Bounds on the spin states of a dimer of σ-, π- and δ-bonded ions with nine electrons

The cluster has eight orbitals and nine electrons, with model parameters in eV:
- ions A and B: orbitals σ, π, π′ and δ at ε = 0, with σ raised by 1; U = 3, J = 0.7
Each atom has Σ εᵢnᵢ + U Σ nᵢ↑nᵢ↓, plus Kanamori's (U − 5J/2)nᵢnⱼ − 2J Sᵢ·Sⱼ + J(c†ᵢ↑c†ᵢ↓cⱼ↓cⱼ↑ + h.c.) for each pair of its orbitals. The hopping −t Σσ (c†ᵢσ cⱼσ + h.c.) has t = 2.8 for A(σ)–B(σ); t = 1.4 for A(π)–B(π) and A(π′)–B(π′); t = 0.35 for A(δ)–B(δ).

E(S) is this finite model's lowest energy with total spin S, measured from 20.6 eV, the rounded minimum without hopping. Which spin is lowest, and how much of the Hilbert space does a proof need?

Bounds are rounded outwards (lower ones down, upper ones up, after a tiny safety margin that can shift even round values). Unless stated otherwise, differences and percentages come from the printed numbers.

Write n(s) for an atom with n electrons and spin s. The atomic multiplets used below are
- A and B: 3(3/2) at 2.7 and 3.7; 3(1/2) at 4.8 and 5.8; 4(2) at 6.4; 4(1) at 8.679, 9.2 and 10.6; 4(0) at 10.079 and 10.6; 5(3/2) at 14.2 and 15.2; 5(1/2) at 16.3 and 17.3; 6(1) at 22.9 and 23.9

Sort the states of spin S into classes by the multiplet on each atom, merging classes that differ by a symmetry of the bond pattern. If a state's parts have lengths xₖ, then ⟨H⟩ ≥ Σ fₖxₖ² − 2Σ τₖₗxₖxₗ, where fₖ is class k's atomic energy and τₖₗ, for l < k, is the norm of the hopping between two classes. So this comparison matrix's lowest eigenvalue bounds E(S) from below. H also conserves the parity of the electron count in each of {A(σ), B(σ)}, {A(π), B(π)}, {A(π′), B(π′)} and {A(δ), B(δ)}, so each parity sector can have its own matrix, and E(S) is at least the least of their bounds. Numerically a lowest state lies in (even, even, even, odd) for S = 1/2 and (odd, even, even, even) for S = 7/2. There the matrix has 56 classes for S = 1/2 and one class for S = 7/2, of which the table lists the main ones. Hopping within a class lowers f by the amount shown.

class | A B | f | τ to earlier rows, S = 1/2 | τ to earlier rows, S = 7/2 | x² at the bound, S = 1/2 | true weight
1 | 5(3/2) 4(2) | 0 | 0.0875 within | no such state | 0.071 | 0.294
2 | 5(3/2) 4(2) | 1 | no such state | 2.80 within | – | –
3 | 5(3/2) 4(1) | 2.8 | 1.60 to 1, 0.360 within | no such state | 0.092 | 0.105
4 | 5(3/2) 4(1) | 3.279 | 2.99 to 1, 0.771 to 3, 0.0105 within | no such state | 0.050 | 0.103
5 | 5(3/2) 4(1) | 4.2 | 1.57 to 1, 0.335 to 3, 0.0583 within | no such state | 0.042 | 0.044
6 | 5(1/2) 4(1) | 4.9 | 1.64 to 3, 2.18 to 4, 1.20 to 5, 0.686 within | no such state | 0.123 | 0.076
7 | 5(1/2) 4(1) | 5.379 | 3.08 to 3, 0.149 to 4, 1.09 to 6, 0.0489 within | no such state | 0.047 | 0.034
8 | 6(1) 3(3/2) | 22.9 + 3.7 − 20.6 = 6 | 2.21 to 1, 0.474 to 3, 0.0825 to 5, 1.70 to 6 | no such state | 0.034 | 0.054
9 | 6(1) 3(3/2) | 23.9 + 2.7 − 20.6 = 6 | 3.13 to 1, 0.808 to 3, 0.111 to 4, 2.29 to 6, 1.57 to 7 | no such state | 0.033 | 0.061
10 | 5(1/2) 4(0) | 6.3 | 1.58 to 6, 1.89 to 7, 1.25 within | no such state | 0.042 | 0.019
11 | 5(1/2) 4(1) | 6.3 | 1.64 to 3, 0.825 to 5, 0.498 to 6, 1.17 to 8, 1.22 to 10, 0.294 within | no such state | 0.050 | 0.011
12 | 5(1/2) 4(0) | 6.779 | 3.27 to 6, 0.142 to 7, 1.89 to 10, 0.114 within | no such state | 0.032 | 0.016
13 | 6(1) 3(1/2) | 22.9 + 5.8 − 20.6 = 8.1 | 2.32 to 3, 1.17 to 5, 0.704 to 6, 1.72 to 10, 0.416 to 11 | no such state | 0.036 | 0.015
14 | 6(1) 3(1/2) | 23.9 + 4.8 − 20.6 = 8.1 | 3.23 to 3, 1.57 to 4, 1.14 to 6, 0.516 to 7, 1.98 to 10, 1.50 to 12 | no such state | 0.034 | 0.026
the rest | … | … | … | … | 0.314 | 0.142

With their entries unrounded, the whole matrices' lowest eigenvalues are at least −9.613 and −1.801. Next, keep all states below a cut in f. Alone they give an upper bound. Keeping their coupling to the rest, whose own block is replaced by floors from its comparison matrix, gives a lower bound. For S = 1/2 the cuts keep 6, 62, 580, 1842 and 2312 of 2352 states. The last row is a verified diagonalization, and the others took 52 s in all.

method | E(1/2) | E(3/2) | E(5/2) | E(7/2)
classes by charge alone | ≥ −7.398 | ≥ −6.331 | ≥ −4.611 | ≥ −1.801
classes by multiplet | ≥ −10.390 | ≥ −9.751 | ≥ −5.956 | ≥ −1.801
classes by multiplet and parity | ≥ −9.613 | ≥ −8.928 | ≥ −5.651 | ≥ −1.801
cut at 1 eV | [−9.613, −0.349] | [−8.928, −0.699] | [−5.651, −1.049] | [−1.801, −1.399]
cut at 3 eV | [−9.613, −1.113] | [−8.928, −1.270] | [−4.346, −1.509] | [−1.801, −1.799]
cut at 6 eV | [−9.167, −3.058] | [−6.979, −3.066] | [−4.252, −2.924] | [−1.801, −1.799]
cut at 10 eV | [−6.107, −5.500] | [−5.301, −5.155] | [−4.252, −4.251] | [−1.801, −1.799]
cut at 16 eV | [−5.882, −5.865] | [−5.301, −5.300] | [−4.252, −4.251] | [−1.801, −1.799]
all states | [−5.8814, −5.8813] | [−5.3005, −5.3004] | [−4.2517, −4.2516] | [−1.8001, −1.7999]

For S = 1/2 the multiplet bound in the sector shown misses the last row's upper end by 3.7317 eV, or 63% of |E(1/2)|, which measures the gain from hopping. Making the true state's couplings between classes all negative accounts for 15% of the unrounded slack; that part is interference around loops of classes. Finer classes needn't help: for S = 1/2, 3/2 and 5/2, splitting the charge classes by multiplet lowers the bound. The ground state is a doublet, and the quartet is 580.8 to 581.0 meV higher. Given its upper bound, the rows down to the cut at 10 eV already exclude the other spins shown. Successive intervals from S = 1/2 are in the ratio 1 : 1.81 : 4.22, where a Heisenberg coupling gives 1 : 5/3 : 7/3 and pure double exchange gives equal ones.

With every hopping scaled, the bound by multiplet and parity and a numerical eigenvector give these brackets.

factor | E(1/2) | E(3/2) | E(5/2) | E(7/2) | width/|E(1/2)|
0.25 | [−0.536, −0.482] | [−0.580, −0.500] | [−0.521, −0.460] | [−0.35001, −0.34999] | 11%
0.5 | [−2.455, −1.691] | [−2.572, −1.643] | [−1.829, −1.377] | [−0.70001, −0.69999] | 45%
1.5 | [−17.521, −11.051] | [−15.747, −9.748] | [−9.779, −7.565] | [−3.20001, −3.19999] | 59%
2 | [−25.575, −16.520] | [−22.660, −14.433] | [−13.972, −10.980] | [−4.60001, −4.59999] | 55%